Saturation field of competing exchange on a modulated body-centred cubic lattice, J = (0.8, −1, 0.5, 1)

Spins 1/2 sit on an infinite body-centred cubic lattice with a periodic pattern of couplings. Its 3D cell has four sites (A1, A2, B, C), and B(1,1,1) is B shifted by (1,1,1) cells. Each cell's 16 bonds form four symmetry classes:
class 1, J₁ = 0.8: A1–B, A1–B(1,1,1), A2–B, A2–B(0,1,0) (making sheets)
class 2, J₂ = −1: A1–C, A1–C(1,1,1), A2–C, A2–C(0,1,0) (making sheets)
class 3, J₃ = 0.5: A1–C(0,0,1), A1–C(0,1,1), A2–C(−1,0,0), A2–C(0,1,1) (making sheets)
class 4, J₄ = 1: A1–B(1,0,0), A1–B(1,1,0), A2–B(0,0,−1), A2–B(1,1,0) (making sheets)
H = Σ J Sᵢ·Sⱼ − h Σ Sᶻᵢ counts each bond once, with ħ = 1. Bound h*, the least h at which the fully polarized state is a ground state.

Bounds are rounded outwards (lower ones down, upper ones up). Gaps come from the printed bounds.

Let p₁, p₂, p₃, p₄ average the singlet projector Π = 1/4 − S·S by class, and n average ν = 1/2 − Sᶻ. A cell's energy exceeds the polarized state's by −3.2 p₁ + 4p₂ − 2p₃ − 4p₄ + 4hn. Since 0 ≤ Πᵢⱼ ≤ νᵢ + νⱼ, and the antiferromagnetic couplings sum to 4.6 at A1, 7.2 at B and 2 at C, h* ≤ 7.2.

Give a magnon, or one flipped spin, the amplitudes u = −5, −5, 11, −1 on A1, A2, B, C in every cell. A bond's Π is then (Δu)²/2, and by class Σ(Δu)² is 4 × 16² = 1024, 4 × 4² = 64, 4 × 4² = 64 and 4 × 16² = 1024. So h* ≥ (0.8 × 1024 − 64 + 0.5 × 64 + 1024)/(2 × 172) = 1132/215 > 5.265.

This optimized state lies below the polarized one for h under its entry, by interval arithmetic.
state | h* ≥
one magnon, with Bloch phases (0°, 0°, 0°) per cell | 5.267
A search for compact bound states of two, three or four magnons found none that beats one magnon.

Spread the coefficients of −3.2 p₁ + 4p₂ − 2p₃ − 4p₄ + 4hn over a cluster to make an operator W, perhaps with added terms whose weights cancel over equivalent places. If W ≥ 0, then summing its symmetry copies shows that no state lies below the polarized one, so h* ≤ h. Here is one of 12 clusters tried with tuned weights, the best trade-off of bound and simplicity in its size range:
I, a square with two of its 20 neighbours: A1, B, A2, C(0,1,1), A1(−1,0,0), A2(0,0,1)
The table has the best h at which a search by Newton's method certified each, to 0.001, with the number of free weights in brackets.
cluster | sites | equal weights | tuned weights | added pair terms | added three-site terms | gap relative to 5.267 | seconds
I | 6 | 5.306 | 5.268 (1) | 5.268 (3) | none free | 0.019% | 0.5

At h = 5.27, number the sites of I from 1 to 6 and share out these weights evenly:
Π, class 1, total −3.2: −3.2 over 1–2, 2–3
Π, class 2, total 4: 4 over 4–5, 4–6
Π, class 3, total −2: −2 over 1–4, 3–4
Π, class 4, total −4: −4 over 2–5, 2–6
ν, A sites, total 10.54: 5.9 over 1, 3; 4.64 over 5, 6
ν, B sites, total 5.27: 5.27 over 2
ν, C sites, total 5.27: 5.27 over 4
With 1 to 6 flipped spins, W's lowest levels are 0.0023, 2.2, 4.4, 6.7, 12, 21. Interval Cholesky factorization proves W ≥ 0.0023 outside the polarized state, where it vanishes, so h* ≤ 5.27. The table's 5.268 comes from a separate certificate at that h, with the weights tuned to seven decimals.

The best upper bound is the table's entry for I with tuned weights, whose certificate isn't printed. So 5.267 ≤ h* ≤ 5.268. The two sides are only 0.001 apart.